Five strictly correlated dipoles in a row of three Gaussian dots

On a continuous line, the density ρ is a sum of normalized peaks, with weights 1 for exp(−x²), 3 for exp(−0.25(x − 4)²) and 1 for exp(−(x − 8)²). Pairs at distance d repel with w = 1/d³. V is the least mean repulsion of any plan, a joint distribution of the five positions with density ρ.

Bounds on the repulsion are rounded outwards (lower ones down, upper ones up), but the terms of a sum to the nearest. Gaps come from the printed numbers.

Let N(x) be the mean number to the left of x. For falling, convex w, Seidl's plan is optimal (Colombo, De Pascale and Di Marino): draw t uniformly from (0, 1), and put the dipoles where N(x) = t, t + 1, t + 2, t + 3 and t + 4. It keeps the count in every interval as steady as whole numbers allow. Here the dipoles' territories meet at x = 1.10, 3.39, 4.61 and 6.90.

To bound its energy, cut t into K equal slices. Since w is convex, a pair's mean repulsion in a slice is at least w at its mean distance (Jensen), and at most the chord of w there, drawn across all distances that the positions' ranges allow (w at the least, if they are unbounded). For K = 5, with the chords from unrounded positions:
t | ranges of the positions | mean positions | repulsion ≥ | ≤
0 to 0.2 | −∞ to −0.60, 1.10 to 1.89, 3.39 to 3.64, 4.61 to 4.88, 6.90 to 7.46 | −0.9931, 1.5011, 3.5176, 4.7428, 7.2053 | 0.0644 + 0.0109 + 0.0053 + 0.0018 + 0.1220 + 0.0294 + 0.0054 + 0.5437 + 0.0199 + 0.0670 ≥ 0.869 | 1.260
0.2 to 0.4 | −0.60 to −0.19, 1.89 to 2.43, 3.64 to 3.88, 4.88 to 5.19, 7.46 to 7.84 | −0.38, 2.18, 3.76, 5.03, 7.66 | 0.0596 + 0.0141 + 0.0063 + 0.0019 + 0.2535 + 0.0432 + 0.0061 + 0.4882 + 0.0169 + 0.0550 ≥ 0.944 | 1.228
0.4 to 0.6 | −0.19 to 0.16, 2.43 to 2.81, 3.88 to 4.12, 5.19 to 5.57, 7.84 to 8.19 | −0.012, 2.628, 4.000, 5.372, 8.012 | 0.0543 + 0.0155 + 0.0064 + 0.0019 + 0.3872 + 0.0484 + 0.0064 + 0.3872 + 0.0155 + 0.0543 ≥ 0.977 | 1.259
0.6 to 0.8 | 0.16 to 0.54, 2.81 to 3.12, 4.12 to 4.36, 5.57 to 6.11, 8.19 to 8.60 | 0.34, 2.97, 4.24, 5.82, 8.38 | 0.0550 + 0.0169 + 0.0061 + 0.0019 + 0.4882 + 0.0432 + 0.0063 + 0.2535 + 0.0141 + 0.0596 ≥ 0.944 | 1.228
0.8 to 1 | 0.54 to 1.10, 3.12 to 3.39, 4.36 to 4.61, 6.11 to 6.90, 8.60 to ∞ | 0.7947, 3.2572, 4.4824, 6.4989, 8.9931 | 0.0670 + 0.0199 + 0.0054 + 0.0018 + 0.5437 + 0.0294 + 0.0053 + 0.1220 + 0.0109 + 0.0644 ≥ 0.869 | 1.260

Averaging over the slices, with the last upper bound standing for V in gap/V:
K | V ≥ | V ≤ | gap/V | time
1 | 0.801 | no bound | – | 0.02 s
2 | 0.891 | 4.664 | 407% | 0.02 s
5 | 0.9206 | 1.2470 | 35% | 0.04 s
20 | 0.9266 | 0.9463 | 2.1% | 0.2 s
100 | 0.92711 | 0.92805 | 0.10% | 0.8 s
500 | 0.927151 | 0.927208 | 0.0061% | 4 s

The dual certificate is the Kantorovich potential u, whose slope at x is the leftward force from the other dipoles when one is at x. With u(−∞) = 0, uncertified and from unrounded positions:
x | ρ | N(x) | the others | u′ | u
−1 | 0.21 | 0.079 | 1.4, 3.5, 4.7, 7.2 | 0.099 | 0.113
0 | 0.58 | 0.507 | 2.6, 4.0, 5.4, 8.0 | 0.077 | 0.201
1 | 0.30 | 0.972 | 3.4, 4.6, 6.8, 9.4 | 0.119 | 0.290
2 | 0.32 | 1.234 | −0.5, 3.7, 4.9, 7.5 | 0.344 | 0.449
3 | 0.66 | 1.719 | 0.4, 4.3, 5.9, 8.4 | 1.173 | 1.191
4 | 0.85 | 2.500 | 0.0, 2.6, 5.4, 8.0 | 0.000 | 2.152
5 | 0.66 | 3.281 | −0.4, 2.1, 3.7, 7.6 | −1.173 | 1.191
6 | 0.32 | 3.766 | 0.5, 3.1, 4.3, 8.5 | −0.344 | 0.449
7 | 0.30 | 4.028 | −1.4, 1.2, 3.4, 4.6 | −0.119 | 0.290
8 | 0.58 | 4.493 | 0.0, 2.6, 4.0, 5.4 | −0.077 | 0.201
9 | 0.21 | 4.921 | 0.8, 3.3, 4.5, 6.6 | −0.099 | 0.113

Moving the peaks, with their shapes fixed (K = 200):
centres | V ≥ | V ≤
0, 2, 4 | 2.77475 | 2.77552
0, 3, 6 | 1.30607 | 1.30647
0, 6, 12 | 0.78799 | 0.78822
0, 8, 16 | 0.76432 | 0.76458